Closed-form bounds for a C₂₄H₁₆ hydrocarbon with five hexagons in the Hubbard model

The molecule is C₂₄H₁₆, with the SMILES C=Cc1cc2cc(-c3ccccc3)cc3ccc4cccc1c4c32. Its 24 carbons, numbered in that order, have one π orbital each, and the 28 bonds are 1–2–…–13, 14–15–…–24, 3–22, 5–24, 7–14, 8–13, 15–24 and 18–23. The Hamiltonian is H = −t Σ hᵢⱼ + U Σ nᵢ↑nᵢ↓, where hᵢⱼ = Σσ (c†ᵢσ cⱼσ + h.c.) hops along a bond. Here t = 1 and U = 12, so energies are in units of t.

We bracket E₀, the lowest energy of this finite lattice model with 24 π electrons, from the bond graph and its spectrum. Working figures are rounded, while bounds come from interval arithmetic.

Bounds are rounded outwards (lower ones down, upper ones up), and working figures to the nearest. Gaps and percentages come from the printed bounds, and a percentage after “at least” is rounded down.

The graph is bipartite, with the 12 atoms 1, 3, 5, 7, 9, 11, 13, 15, 17, 19, 21 and 23 on one sublattice and 12 on the other, so by Lieb's theorem the ground state has spin 0. Its adjacency matrix A has no zero eigenvalues, and the eigenvalues are ±x, where y = x² solves y¹² − 28y¹¹ + 337y¹⁰ − … + 144 = 0. So x = 2.57243, 2.23141, 1.95150, 1.91222, 1.49275, 1.37286, 1.20712, 1.06617, 1, 0.78032, 0.68000 and 0.40029. Dropping the repulsion gives E₀ ≥ −2Σx ≥ −33.335.

Langer and Mattis's bound splits H − 72 by spin, into two copies of Tσ + 3Σsᵢ(nᵢσ − ½), where Tσ is one spin's hopping and sᵢ = 2nᵢ,−σ − 1 = ±1 is conserved. With s the diagonal matrix of those signs, each is at least −½tr√(A² + 9 − 3(As + sA)). Changing sign on one sublattice reverses only the last term, so by concavity it can be dropped:
E₀ ≥ 72 − tr√(A² + 9) ≈ 72 − 2(3.9519 + 3.7389 + 3.5789 + 3.5576 + 3.3509 + 3.2992 + 3.2337 + 3.1838 + 3.1623 + 3.0998 + 3.0761 + 3.0266) = −8.5194, and the certified bound is E₀ ≥ −8.520.

Counting closed walks avoids the eigenvalues. From tr A² = 56, Jensen's inequality gives E₀ ≥ 72 − 24√(7/3 + 9) ≥ −8.797. The graph has 28 bonds, 41 two-bond paths, 61 three-bond paths, nine three-armed stars and five 6-cycles, so tr A⁴ = 2×28 + 4×41 = 220 and tr A⁶ = 2×28 + 12×41 + 6×61 + 12×9 + 12×5 = 1082. The Gauss rule with these moments of y = x² has nodes at the roots of 134y² − 853y + 762, 1.075 and 5.291, with weights 16.836 and 7.164. It can only overestimate √(y + 9), whose fourth derivative is negative, so E₀ ≥ −8.522, which recovers 99% of the 0.277 that Jensen lost.

For upper bounds, let the two spins fill the negative levels of −A with opposite staggered potentials ±Δ. At Δ = 5.8, with ω = √(x² + Δ²), each eigenvalue ±x contributes −x²/ω to the hopping energy and Δ/ω to the total staggered moment.

x | eigenvalues | ω | x²/ω | Δ/ω
2.57243 | 2 | 6.34487 | 1.04295 | 0.91412
2.23141 | 2 | 6.21443 | 0.80123 | 0.93331
1.95150 | 2 | 6.11951 | 0.62233 | 0.94779
1.91222 | 2 | 6.10709 | 0.59874 | 0.94972
1.49275 | 2 | 5.98902 | 0.37206 | 0.96844
1.37286 | 2 | 5.96026 | 0.31622 | 0.97311
1.20712 | 2 | 5.92428 | 0.24596 | 0.97902
1.06617 | 2 | 5.89718 | 0.19276 | 0.98352
1.00000 | 2 | 5.88558 | 0.16991 | 0.98546
0.78032 | 2 | 5.85226 | 0.10405 | 0.99107
0.68000 | 2 | 5.83973 | 0.07918 | 0.99320
0.40029 | 2 | 5.81380 | 0.02756 | 0.99763

The hopping energy is −9.14590, and the moment per atom is m = 0.968033. Each atom's double occupancy is (1 − mᵢ²)/4, and uneven moments only lower the total, so this spin-density wave's repulsion is at most 72(1 − m²) ≈ 4.52967, and E₀ ≤ −4.616. A self-consistent unrestricted determinant reaches −4.620, with |n↑ − n↓| = 0.99 (1), 0.97 (2, 4, 6, 9, 10, 11, 12, 13, 14, 16, 17, 19, 20, 21) and 0.96 (3, 5, 7, 8, 15, 18, 22, 23, 24) on the atoms in brackets.

A product of singlets puts the six-electron ground state on the hexagons {5, 6, 7, 14, 15, 24}, {8, 9, 10, 11, 12, 13} and {18, 19, 20, 21, 22, 23} (at most −1.3998 each) and the two-electron one on 1–2, 3–4 and 16–17 (6 − √40 = −0.3246 each). The other seven bonds average to zero, so E₀ ≤ −5.173.

With the product of singlets, −8.520 ≤ E₀ ≤ −5.173, a gap of 65% of that state's binding energy from separate atoms. A matrix-product state of bond dimension 200 reaches −6.043, so at least 25% of that gap is on the upper side. Redoing the closed-form constructions at other U, with Δ retuned (to 0, the free determinant, for U ≤ 2), gives:

U | E₀ ≥ | ≤ spin-density wave | ≤ product of singlets | gap to the best of these
0.5 | −30.510 | −30.334 | −27.122 | 0.58%
1 | −28.019 | −27.334 | −24.487 | 2.5%
2 | −23.895 | −21.334 | −19.936 | 12%
4 | −18.099 | −12.834 | −13.491 | 34%
8 | −11.751 | −6.834 | −7.560 | 55%
16 | −6.626 | −3.478 | −3.919 | 69%